Bazley against Temple for masses 1, 1 and 50 and charges −3/2, −1 and 10

In the 3D continuum (ħ = 1), three particles with masses 1, 1 and 50 and charges −3/2, −1 and 10 have
H = p₁²/2 + p₂²/2 + p₃²/100 + 3/(2r₁₂) − 15/r₁₃ − 10/r₂₃.
E is the bottom of the spectrum at zero total momentum, with no exchange symmetry imposed.

Final and intermediate bounds are rounded outwards (lower ones down, upper ones up), with the masses around a fixed centre rounded up. Gaps come from the printed bounds.

1. Bazley's projection. Since p₃² = (p₁ + p₂)² = p₁²/3 − p₂²/2 + (3/2)((2/3)p₁ + p₂)², the kinetic energy is at least that of masses 0.994 and 1.02 around a fixed centre. Without 3/(2r₁₂) the ground state is exp(−14.91r₁₃ − 10.2r₂₃), at −111.825 − 51 = −162.825, and the next level is 153/4 higher. That alone gives E ≥ −162.83. The bare ground state has ⟨r₁₂⟩ = 3/29.82 + 3/20.4 − (3·14.91² + 7·14.91·10.2 + 3·10.2²)/(2·25.11³) ≤ 0.1832, so by Cauchy–Schwarz 3/(2r₁₂) is at least (3/2)/0.1832 times its projector. That lifts this one state and leaves the next level where it is.
E ≥ −162.825 + min((3/2)/0.1832, 153/4) ≥ −154.64. It also shows that H's second level is at least −124.58.

2. Unscreened exponents. For ψ = exp(−14.7r₁₃ − 9.8r₂₃),
Hψ/ψ = −159.1863 − 0.006/r₁₃ − 0.004/r₂₃ + 3/(2r₁₂) − 2.8812·cos θ, with θ the angle at 3.
1/r₁₃ has mean and standard deviation 14.7, and 1/r₂₃ has 9.8; cos θ has mean 0 and variance 1/3. These are independent. Particle 2's cloud has the potential 1/r − (9.8 + 1/r)e^(−19.6r), and ⟨1/r₁₂²⟩ = ∫k dk/((1 + k²/864.36)(1 + k²/384.16))².
⟨1/r₁₂⟩ = 14.7·9.8·(14.7² + 3·14.7·9.8 + 9.8²)/24.5³ = 7.2912
⟨1/r₁₂²⟩ = 2·144.06²·312.13/120.05² − 8·144.06⁴·ln(14.7/9.8)/120.05³ ≈ 91.45654, so Var(1/r₁₂) ≈ 38.295
⟨1/(r₁₂r₁₃)⟩ = 14.7²·9.8·34.3/24.5² = 121.0104, so their covariance is about 13.830
⟨1/(r₁₂r₂₃)⟩ = 9.8²·14.7·39.2/24.5² = 92.1984, so their covariance is about 20.745
⟨cos θ/r₁₂⟩ = 144.06²/24.5³ = 1.4112
H's mean is −159.1863 − 0.006·14.7 − 0.004·9.8 + (3/2)·7.2912, between −148.38 and −148.37, so E ≤ −148.37. Its variance, about (0.006·14.7)² + (0.004·9.8)² + 2.8812²/3 + (9/4)·38.295 − 0.018·13.830 − 0.012·20.745 − 8.6436·1.4112, is at most 76.25.
Temple's inequality, mean − variance/(second level − mean), gives E ≥ −148.38 − 76.25/(148.37 − 124.58) ≥ −151.59.

3. Screened exponents. For ψ = exp(−14.5r₁₃ − 9r₂₃),
Hψ/ψ = −148.5375 − 0.21/r₁₃ − 0.82/r₂₃ + 3/(2r₁₂) − 2.61·cos θ.
1/r₁₃ has mean and standard deviation 14.5, and 1/r₂₃ has 9.
⟨1/r₁₂⟩ = 14.5·9·(14.5² + 3·14.5·9 + 9²)/23.5³ ≈ 6.86544
⟨1/r₁₂²⟩ = 2·130.5²·291.25/129.25² − 8·130.5⁴·ln(14.5/9)/129.25³ ≈ 81.3264, so Var(1/r₁₂) ≈ 34.192
⟨1/(r₁₂r₁₃)⟩ = 14.5²·9·32.5/23.5² ≈ 111.359, so their covariance is about 11.810
⟨1/(r₁₂r₂₃)⟩ = 9²·14.5·38/23.5² ≈ 80.8167, so their covariance is about 19.028
⟨cos θ/r₁₂⟩ = 130.5²/23.5³ ≈ 1.3123
H's mean is −148.5375 − 0.21·14.5 − 0.82·9 + (3/2)·6.86544, between −148.67 and −148.66, so E ≤ −148.66. Its variance, about (0.21·14.5)² + (0.82·9)² + 2.61²/3 + (9/4)·34.192 − 0.63·11.810 − 2.46·19.028 − 7.83·1.3123, is at most 78.42.
Temple's inequality gives E ≥ −148.67 − 78.42/(148.66 − 124.58) ≥ −151.93.

4. Retuned exponents, aimed at Temple's bound. For ψ = exp(−14.6r₁₃ − 9.5r₂₃),
Hψ/ψ = −154.7391 − 0.108/r₁₃ − 0.31/r₂₃ + 3/(2r₁₂) − 2.774·cos θ.
1/r₁₃ has mean and standard deviation 14.6, and 1/r₂₃ has 9.5.
⟨1/r₁₂⟩ = 14.6·9.5·(14.6² + 3·14.6·9.5 + 9.5²)/24.1³ ≈ 7.129551
⟨1/r₁₂²⟩ = 2·138.7²·303.41/122.91² − 8·138.7⁴·ln(14.6/9.5)/122.91³ ≈ 87.52957, so Var(1/r₁₂) ≈ 36.699
⟨1/(r₁₂r₁₃)⟩ = 14.6²·9.5·33.6/24.1² ≈ 117.1479, so their covariance is about 13.056
⟨1/(r₁₂r₂₃)⟩ = 9.5²·14.6·38.7/24.1² ≈ 87.79645, so their covariance is about 20.066
⟨cos θ/r₁₂⟩ = 138.7²/24.1³ ≈ 1.3744
H's mean is −154.7391 − 0.108·14.6 − 0.31·9.5 + (3/2)·7.129551, between −148.57 and −148.56, so E ≤ −148.56. Its variance, about (0.108·14.6)² + (0.31·9.5)² + 2.774²/3 + (9/4)·36.699 − 0.324·13.056 − 0.93·20.066 − 8.322·1.3744, is at most 61.97.
Temple's inequality gives E ≥ −148.57 − 61.97/(148.56 − 124.58) ≥ −151.16.

Result: −151.16 ≤ E ≤ −148.66. Relative to the trial state's total binding, 148.66, the gaps are 9.5% (no repulsion), 4.0% (Bazley), 2.0% (Temple, unscreened exponents), 2.2% (Temple, screened exponents) and 1.7% (Temple, retuned exponents). A large basis gives −148.75 (uncertified), 2.41 above the lower bound and 0.09 below the upper. By Eckart's inequality, the ground state's weight in exp(−14.5r₁₃ − 9r₂₃) is at least (148.66 − 124.58)/(151.16 − 124.58) ≥ 0.905.

Second case. Three particles with masses 1, 1 and 50 and charges −2, −1 and 20 have
H = p₁²/2 + p₂²/2 + p₃²/100 + 2/r₁₂ − 40/r₁₃ − 20/r₂₃.

1. Bazley's projection. Since p₃² = (p₁ + p₂)² = p₁²/2 − p₂² + 2((1/2)p₁ + p₂)², the kinetic energy is at least that of masses 0.991 and 1.03 around a fixed centre. Without 2/r₁₂ the ground state is exp(−39.64r₁₃ − 20.6r₂₃), at −792.8 − 206 = −998.8, and the next level is 309/2 higher. That alone gives E ≥ −998.8. The bare ground state has ⟨r₁₂⟩ = 3/79.28 + 3/41.2 − (3·39.64² + 7·39.64·20.6 + 3·20.6²)/(2·60.24³) ≤ 0.08389, so by Cauchy–Schwarz 2/r₁₂ is at least 2/0.08389 times its projector.
E ≥ −998.8 + min(2/0.08389, 309/2) ≥ −974.96. It also shows that H's second level is at least −844.3.

2. Unscreened exponents. For ψ = exp(−39.2r₁₃ − 19.6r₂₃),
Hψ/ψ = −979.608 − 0.016/r₁₃ − 0.008/r₂₃ + 2/r₁₂ − 15.3664·cos θ, with θ the angle at 3.
1/r₁₃ has mean and standard deviation 39.2, and 1/r₂₃ has 19.6; cos θ has mean 0 and variance 1/3. These are independent. Particle 2's cloud has the potential 1/r − (19.6 + 1/r)e^(−39.2r), and ⟨1/r₁₂²⟩ = ∫k dk/((1 + k²/6146.56)(1 + k²/1536.64))².
⟨1/r₁₂⟩ = 39.2·19.6·(39.2² + 3·39.2·19.6 + 19.6²)/58.8³ ≈ 15.97037
⟨1/r₁₂²⟩ = 2·768.32²·1920.8/1152.48² − 8·768.32⁴·ln(39.2/19.6)/1152.48³ ≈ 445.0161, so Var(1/r₁₂) ≈ 189.96
⟨1/(r₁₂r₁₃)⟩ = 39.2²·19.6·78.4/58.8² ≈ 682.9511, so their covariance is about 56.913
⟨1/(r₁₂r₂₃)⟩ = 19.6²·39.2·98/58.8² ≈ 426.8444, so their covariance is about 113.83
⟨cos θ/r₁₂⟩ = 768.32²/58.8³ ≈ 2.9037
H's mean is −979.608 − 0.016·39.2 − 0.008·19.6 + 2·15.97037, between −948.46 and −948.45, so E ≤ −948.45. Its variance, about (0.016·39.2)² + (0.008·19.6)² + 15.3664²/3 + 4·189.96 − 0.064·56.913 − 0.032·113.83 − 61.4656·2.9037, is at most 653.3.
Temple's inequality, mean − variance/(second level − mean), gives E ≥ −948.46 − 653.3/(948.45 − 844.3) ≥ −954.74.

3. Screened exponents. For ψ = exp(−39r₁₃ − 18.4r₂₃),
Hψ/ψ = −948.3756 − 0.22/r₁₃ − 1.232/r₂₃ + 2/r₁₂ − 14.352·cos θ.
1/r₁₃ has mean and standard deviation 39, and 1/r₂₃ has 18.4.
⟨1/r₁₂⟩ = 39·18.4·(39² + 3·39·18.4 + 18.4²)/57.4³ ≈ 15.22463
⟨1/r₁₂²⟩ = 2·717.6²·1859.56/1182.44² − 8·717.6⁴·ln(39/18.4)/1182.44³ ≈ 405.8401, so Var(1/r₁₂) ≈ 174.05
⟨1/(r₁₂r₁₃)⟩ = 39²·18.4·75.8/57.4² ≈ 643.8615, so their covariance is about 50.101
⟨1/(r₁₂r₂₃)⟩ = 18.4²·39·96.4/57.4² ≈ 386.3256, so their covariance is about 106.19
⟨cos θ/r₁₂⟩ = 717.6²/57.4³ ≈ 2.7229
H's mean is −948.3756 − 0.22·39 − 1.232·18.4 + 2·15.22463, between −949.18 and −949.17, so E ≤ −949.17. Its variance, about (0.22·39)² + (1.232·18.4)² + 14.352²/3 + 4·174.05 − 0.88·50.101 − 4.928·106.19 − 57.408·2.7229, is at most 628.7.
Temple's inequality gives E ≥ −949.18 − 628.7/(949.17 − 844.3) ≥ −955.18.

4. Retuned exponents, aimed at Temple's bound. For ψ = exp(−39.15r₁₃ − 19r₂₃),
Hψ/ψ = −965.798475 − 0.067/r₁₃ − 0.62/r₂₃ + 2/r₁₂ − 14.877·cos θ.
1/r₁₃ has mean and standard deviation 39.15, and 1/r₂₃ has 19.
⟨1/r₁₂⟩ = 39.15·19·(39.15² + 3·39.15·19 + 19²)/58.15³ ≈ 15.605901
⟨1/r₁₂²⟩ = 2·743.85²·1893.7225/1171.7225² − 8·743.85⁴·ln(39.15/19)/1171.7225³ ≈ 425.68869, so Var(1/r₁₂) ≈ 182.145
⟨1/(r₁₂r₁₃)⟩ = 39.15²·19·77.15/58.15² ≈ 664.43672, so their covariance is about 53.4657
⟨1/(r₁₂r₂₃)⟩ = 19²·39.15·97.3/58.15² ≈ 406.67958, so their covariance is about 110.167
⟨cos θ/r₁₂⟩ = 743.85²/58.15³ ≈ 2.81398
H's mean is −965.798475 − 0.067·39.15 − 0.62·19 + 2·15.605901, between −948.99 and −948.98, so E ≤ −948.98. Its variance, about (0.067·39.15)² + (0.62·19)² + 14.877²/3 + 4·182.145 − 0.268·53.4657 − 2.48·110.167 − 59.508·2.81398, is at most 493.1.
Temple's inequality gives E ≥ −948.99 − 493.1/(948.98 − 844.3) ≥ −953.71.

Result: −953.71 ≤ E ≤ −949.17. Relative to the trial state's total binding, 949.17, the gaps are 5.2% (no repulsion), 2.7% (Bazley), 0.59% (Temple, unscreened exponents), 0.63% (Temple, screened exponents) and 0.48% (Temple, retuned exponents). A large basis gives −949.29 (uncertified). By Eckart's inequality, the ground state's weight in exp(−39r₁₃ − 18.4r₂₃) is at least (949.17 − 844.3)/(953.71 − 844.3) ≥ 0.958.